Spectral gap of a quantum graph with eleven vertices and 16 wires

The wires are AB, AC, AH, BG, BJ, CD, CG, CH, DE, DF, EF, EG, FH, FI, HI, IK of length 1. The Hamiltonian is −d²/dx², with ψ continuous and outgoing slopes that add up to zero at each vertex, so λ₁ = 0. Bound the gap λ₂. How far does it fall when a wire is cut at its midpoint?

Bounds are rounded outwards (lower ones down, upper ones up). Percentages and ratios come from the printed bounds.

Cutting BJ or IK disconnects the graph, so rearrangement compares it only with an interval of the same length 16 (Nicaise): λ₂ ≥ π²/256 ≥ 0.0385.

From above, take ψ linear on each wire, with A = 3, B = 8, C = 1, D = −2, E = −1, F = −4, G = 4, H = −2, I = −7, J = 11, K = −9.

wire | ℓ | ∫ψ′² | ∫ψ | ∫ψ²
AB | 1 | 25 | 11/2 | 97/3
AC | 1 | 4 | 2 | 13/3
AH | 1 | 25 | 1/2 | 7/3
BG | 1 | 16 | 6 | 112/3
BJ | 1 | 9 | 19/2 | 91
CD | 1 | 9 | −1/2 | 1
CG | 1 | 9 | 5/2 | 7
CH | 1 | 9 | −1/2 | 1
DE | 1 | 1 | −3/2 | 7/3
DF | 1 | 4 | −3 | 28/3
EF | 1 | 9 | −5/2 | 7
EG | 1 | 25 | 3/2 | 13/3
FH | 1 | 4 | −3 | 28/3
FI | 1 | 9 | −11/2 | 31
HI | 1 | 25 | −9/2 | 67/3
IK | 1 | 4 | −8 | 193/3
all | 16 | 187 | −3/2 | 979/3

With its mean removed, λ₂ ≤ 187/(979/3 − (−3/2)²/16) = 35904/62629 ≤ 0.5733.

On all such functions, ∫ψ′² − 0.57∫ψ² has the diagonal (2.43, 2.43, 3.24, 2.43, 2.43, 3.24, 2.43, 3.24, 2.43, 0.81, 0.81) and the off-diagonals −1.095 for ℓ = 1. Of its pivots 2.43, 1.94, 2.62, 1.97, 1.82, 1.04, −2.76, 5.59, 2.35, 0.220, 0.00078, one is negative, so these functions' gap exceeds 0.57. The rest of a general ψ vanishes at the vertices, adds its energy without a cross term, and costs at least π². By Cauchy–Schwarz, 1/λ₂ ≤ 1/0.57 + 1/π², so λ₂ ≥ 0.5388. Dividing the wires into equal elements, the same two arguments give:

length | nodes | lower | upper | width/upper | time
1 | 11 | 0.539 | 0.571 | 5.6% | 2 ms
1/2 | 27 | 0.5436 | 0.5513 | 1.4% | 3 ms
1/4 | 59 | 0.5446 | 0.5466 | 0.37% | 4 ms
1/8 | 123 | 0.54494 | 0.54543 | 0.090% | 10 ms

On a wire of length ℓ, a solution of energy k² is fixed by its end values, which allows an exact count. The number of levels below k² is Σ⌊kℓ/π⌋ plus the number of negative Gaussian pivots of the vertex matrix with diagonal Σ cot kℓ and off-diagonals −1/sin kℓ.

Here every kℓ is below π, so only the pivots count.

k | pivots, A to K | count
0.73826 | 3.30, 2.63, 3.56, 2.68, 2.47, 1.41, −3.75, 7.59, 3.19, 0.298, 3.2×10⁻⁵ | 1
0.73827 | 3.30, 2.63, 3.56, 2.68, 2.47, 1.41, −3.75, 7.59, 3.19, 0.298, −5.0×10⁻⁵ | 2

The count alone gives 0.545027 ≤ λ₂ ≤ 0.545043, and its lower bound is 14 times the first one.

A cut only removes a constraint, so it cannot raise λ₂. The same count is repeated for each wire that lies on a loop.

cut | trial ψ at its vertices | new λ₂ ≥ | new λ₂ ≤ | change of midpoint
AB | 3, 8 | 0.31661 | 0.31662 | −42%
AH | 3, −2 | 0.37760 | 0.37761 | −31%
EG | −1, 4 | 0.37117 | 0.37118 | −32%
HI | −2, −7 | 0.35702 | 0.35703 | −34%
BG | 8, 4 | 0.32586 | 0.32587 | −40%
CD | 1, −2 | 0.46463 | 0.46464 | −15%
CG | 1, 4 | 0.47284 | 0.47285 | −13%
CH | 1, −2 | 0.46715 | 0.46716 | −14%
EF | −1, −4 | 0.45809 | 0.45810 | −16%
FI | −4, −7 | 0.39115 | 0.39116 | −28%
AC | 3, 1 | 0.50354 | 0.50355 | −7.6%
DF | −2, −4 | 0.49645 | 0.49647 | −8.9%
FH | −4, −2 | 0.51833 | 0.51834 | −4.9%
DE | −2, −1 | 0.53798 | 0.53799 | −1.3%

Among these, the largest fall is 42%, for AB.